Quantum Max Cut on the Grötzsch graph

On 11 qubits, hᵢⱼ = (1 − SWAPᵢⱼ)/2 projects on a singlet. Bound the top eigenvalue λ of Σ hᵢⱼ over the 20 edges 1–2, 1–4, 1–7, 1–9, 2–3, 2–6, 2–8, 3–5, 3–7, 3–10, 4–5, 4–6, 4–10, 5–8, 5–9, 6–11, 7–11, 8–11, 9–11, 10–11.

Bounds are rounded outwards (lower ones down, upper ones up). Percentages come from the printed bounds, and the share of λ that the matching achieves is rounded down.

Any state's score bounds λ from below. A maximum cut, {1,2,5,10,11} | {3,4,6,7,8,9}, misses 1–2, 3–7, 4–6, 10–11, and scores 16/2 as a product state. Singlets on the matching 1–9, 2–8, 3–10, 4–5, 6–11 leave 1/4 on the other edges, and score 5 + 15/4 = 8.75.

From above, a star of d edges has Σh ≤ (d+1)/2, so the positive parts of 2⟨h⟩ − 1 form a fractional matching. Its dual, yᵢ + yⱼ ≥ 1 with y = 1/2 on every vertex, gives λ ≤ (20 + 5.5)/2 = 12.75.

Squares of Hermitian operators are nonnegative, and expand by h² = h and {hᵢⱼ, hᵢₖ} = (hᵢⱼ + hᵢₖ − hⱼₖ)/2. Images are under the 10 symmetries generated by (2 4)(3 5)(7 9)(8 10) and (1 2)(3 4)(6 7)(8 9).
  (4 − (h₁,₂ + h₁,₄) − 2(h₁,₇ + h₁,₉))² = 16 − 4.5(h₁,₂ + h₁,₄) − 8(h₁,₇ + h₁,₉) − 0.5h₂,₄ − (h₂,₇ + h₂,₉ + h₄,₇ + h₄,₉) − 2h₇,₉, weight 6, 5 images
  (2 − (h₁,₇ + h₃,₇ + h₇,₁₁))² = 4 − 2(h₁,₇ + h₃,₇ + h₇,₁₁) − 0.5(h₁,₃ + h₁,₁₁ + h₃,₁₁), weight 3, 5 images
  (3 − (h₆,₁₁ + h₇,₁₁ + h₈,₁₁ + h₉,₁₁ + h₁₀,₁₁))² = 9 − 3(h₆,₁₁ + h₇,₁₁ + h₈,₁₁ + h₉,₁₁ + h₁₀,₁₁) − 0.5(h₆,₇ + h₆,₈ + h₆,₉ + h₆,₁₀ + h₇,₈ + h₇,₉ + h₇,₁₀ + h₈,₉ + h₈,₁₀ + h₉,₁₀), weight 16
The weighted sum is ≥ 0, with constant 5×6×16 + 5×3×4 + 16×9 = 684. Dropping non-edges, each coefficient of −h should reach 54:
  1–2, 1–4, 2–3, 3–5, 4–5: 2×6×4.5 = 54
  10 edges like 1–7: 6×8 + 3×2 = 54
  6–11, 7–11, 8–11, 9–11, 10–11: 3×2 + 16×3 = 54
So λ ≤ 684/54 < 12.6667.

Diagonalization certifies 10.8958 ≤ λ ≤ 10.8959. Measured from the lower end, the stars are 17% off and these squares 16%. At level k of a hierarchy, a semidefinite program finds the best sum of squares of degree-k polynomials in Paulis or swaps:
  Pauli level 1 (9 moments): λ ≤ 15.7601, 45% off
  swap level 1 (123 moments): λ ≤ 11.4789, 5.4% off
  Pauli level 2 (123 moments, 0.1 s): λ ≤ 11.2723, 3.5% off
  swap level 1 plus products of two edges (629 moments, 1 s): λ ≤ 10.9281, 0.30% off

Uncertified ⟨h⟩ at swap level 1 (in brackets, one of several top eigenstates, symmetrized), for one edge of each symmetry class: 0.49 (0.50) on 1–2, 0.63 (0.58) on 1–7, 0.54 (0.52) on 6–11. The relaxation puts 17.687 on the 55 pairs within {1…11}, where a total spin ≥ 1/2 allows (11 − 1)(11 + 3)/8 = 17.5. That constraint alone gives 11.4491, closing 5% of the gap.

Total spin 11/2 scores 0. For each lower total spin S, the top eigenvalue, and its bound from swap level 1 with ⟨hS²⟩ = S(S+1)⟨h⟩ imposed:
  S = 9/2, irrep [10,1], dimension 11 − 1 = 10: x/2 ≈ 3.366, where x² − 10x + 22 = 0; bound 3.428
  S = 7/2, irrep [9,2], dimension 55 − 11 = 44: 6.263; bound 6.571
  S = 5/2, irrep [8,3], dimension 165 − 55 = 110: 8.638; bound 9.022
  S = 3/2, irrep [7,4], dimension 330 − 165 = 165: 10.115; bound 10.661
  S = 1/2, irrep [6,5], dimension 462 − 330 = 132: 10.896; bound 11.427
Only S = 1/2 has a bound reaching λ.

By the printed squares alone, the matching achieves 8.75/12.6667 ≥ 69.0% of λ. With an integral matching the star formula would read (20 + 5)/2 = 12.5, which the squares miss but diagonalization confirms.